A donor in a prolate valley and a magnetic field

The masses along x, y and z are 1, 1 and 10. In effective atomic units H = ½(p_x + A_x)² + ½(p_y + A_y)² + 0.05p_z² − 1/r, with A = 0.1(−y, x, 0) for a field B = 0.2. Enclose E, the second level with L_z = m = 0 and even parity under z → −z, in the 3D continuum.

Bounds are rounded outwards (lower ones down, upper ones up). Gaps and percentages come from the printed numbers.

Without the attraction the spectrum starts at E₀ = 0.1, the lowest Landau level.

Lowering every inverse mass to 0.1 and dropping the harmonic term leaves a Coulomb level with n = 2, so E ≥ −1/(2·0.1·2²) ≥ −1.2500.

To prove E ≥ ε, show that H − ε has at most one negative eigenvalue. For a share t of the kinetic energy, write H − ε = [t(p² + λ²)/2 − 1/r] + W. The bracket is diagonal in the Sturmians, which are Coulomb functions with the common exponent λ and ⟨1/r⟩ = 1. Its entries are tλn − 1, with n = radial nodes + ℓ + 1, so only the first few are negative. W is a sum of squares ‖Xψ‖². Projecting each Xψ on a few Sturmians can only lower it, and leaves a finite matrix (Bazley–Fox).

Take t = 0.1, λ = 3.7 and ε = −0.5946, so that W = 0.45|p_x − ip_y − 0.1i(x − iy)|² + 0.0005(x² + y²) + 0.0001 in this sector, where |X|² means X†X. Drop the last term, which is positive. Let c₁ to c₈ be ψ's coefficients on (nℓ) = 1s, 2s, 3s, 3d, 4s, 4d, 5s, 5d. The bracket is nonnegative on all others, and on these it gives
  −0.63c₁² − 0.26c₂² + 0.11c₃² + 0.11c₄² + 0.48c₅² + 0.48c₆² + 0.85c₇² + 0.85c₈².
Projected on n ≤ 3, the term in |p_x − ip_y − 0.1i(x − iy)|² adds
  0.9749(c₁ + 0.5003c₂ − 0.5841c₃ + 0.8355c₄ − 0.3542c₅ + 0.3467c₆ + 0.005579c₇ − 0.004668c₈)²
  + 1.041(c₂ + 0.05856c₃ − 0.02406c₄ − 0.7711c₅ + 0.7552c₆ + 0.01190c₇ − 0.009956c₈)².
The term in x² + y² adds
  1.974e-5(c₁ − 2.121c₂ + 1.732c₃ − 1.225c₄ − 0.5000c₅ + 0.5000c₆)²
  + 4.936e-5(c₂ − 2.449c₃ + 0.6928c₄ + 2.121c₅ − 1.273c₆ − 0.6325c₇ + 0.5292c₈)².
The sum has the diagonal 0.345, 1.03, 0.447, 0.791, 1.22, 1.19, 0.850, 0.850. Eliminating c₈ down to c₁ gives the pivots 0.850, 0.850, 1.19, 0.779, 0.718, 0.158, 0.042, −0.558. With only one negative pivot, E ≥ −0.5946.

Now every square is projected on n ≤ N + 1 and ℓ ≤ max ℓ + 1. The upper bound is Rayleigh–Ritz's on n ≤ N, with its own λ, and both are checked in interval arithmetic.
N | max ℓ | functions | λ | t | lower | upper | gap/binding | seconds, given λ
2 | 1 | 2 | 3.5 | 0.099 | −0.63 | −0.11 | 1.4 | 0.07
3 | 2 | 4 | 3.5 | 0.099 | −0.54 | −0.187 | 0.94 | 0.1
5 | 4 | 9 | 3 | 0.095 | −0.343 | −0.243 | 0.27 | 0.07
7 | 6 | 16 | 3 | 0.085 | −0.293 | −0.264 | 0.077 | 0.1
10 | 9 | 30 | 4 | 0.046 | −0.2784 | −0.2719 | 0.017 | 0.1
14 | 13 | 56 | 4 | 0.046 | −0.27522 | −0.27414 | 0.0029 | 0.1
20 | 17 | 108 | 5 | 0.029 | −0.27464 | −0.274442 | 5.3e-4 | 0.2
28 | 21 | 198 | 6 | 0.02 | −0.274512 | −0.2744641 | 1.3e-4 | 0.2
40 | 27 | 378 | 8 | 0.011 | −0.274479 | −0.2744666 | 3.3e-5 | 0.4
55 | 35 | 684 | 10 | 0.0074 | −0.2744703 | −0.2744670 | 8.8e-6 | 2
λ and t are only roughly tuned in each row, so a row can do worse than an earlier bound. The binding energy obeys 0.3744670 ≤ E₀ − E ≤ 0.3744703, and relative gaps use its lower end. The earlier lower bounds fall short of the best upper one by 261% (heaviest mass) and 85% (the worked projection).

At N = 28 and ε = −0.274512, W = 0.49|p_x − ip_y − 0.1i(x − iy)|² + 0.0001(x² + y²) + 0.04p_z² + 0.012512. Without the term in |p_x − ip_y − 0.1i(x − iy)|², the bound is −3.7; without x² + y², the bound is −0.27491; without p_z², the bound is −0.53.

Keeping only the lowest angular momenta, at N = 28 and the same λ, with t searched afresh:
max ℓ | its weight in ψ at N = 55 (uncertified) | lower | upper
0 | 0.7339 | −0.64 | −0.12
2 | 0.1740 | −0.40 | −0.211
4 | 0.0674 | −0.303 | −0.252
6 | 0.0188 | −0.2804 | −0.2679
8 | 0.0045 | −0.2759 | −0.2726

The best Ritz function's moments (uncertified) are ⟨1/r⟩ ≈ 0.628, ⟨x² + y²⟩ ≈ 3.97, ⟨z²⟩ ≈ 1.75, ⟨p_x² + p_y²⟩ ≈ 0.410 and ⟨p_z²⟩ ≈ 2.58.

Other levels, bounded the same way:
sector | level | lower | upper | level − E ≥ | ≤
m = 0, odd in z | 1 | −0.38287 | −0.38286 | −0.10841 | −0.10838
m = −1, even in z | 1 | −0.21712 | −0.21711 | 0.05734 | 0.05737
m = −1, odd in z | 1 | −0.13916 | −0.13915 | 0.13530 | 0.13533
m = 0, even in z | 1 | −0.91778 | −0.91775 | −0.64332 | −0.64327

Varying B:
B | E₀ | binding at least | at most
0.06 | 0.03 | 0.32452 | 0.32454
0.14 | 0.07 | 0.35512 | 0.35515
0.2 | 0.1 | 0.37446 | 0.37448
0.28 | 0.14 | 0.39681 | 0.39683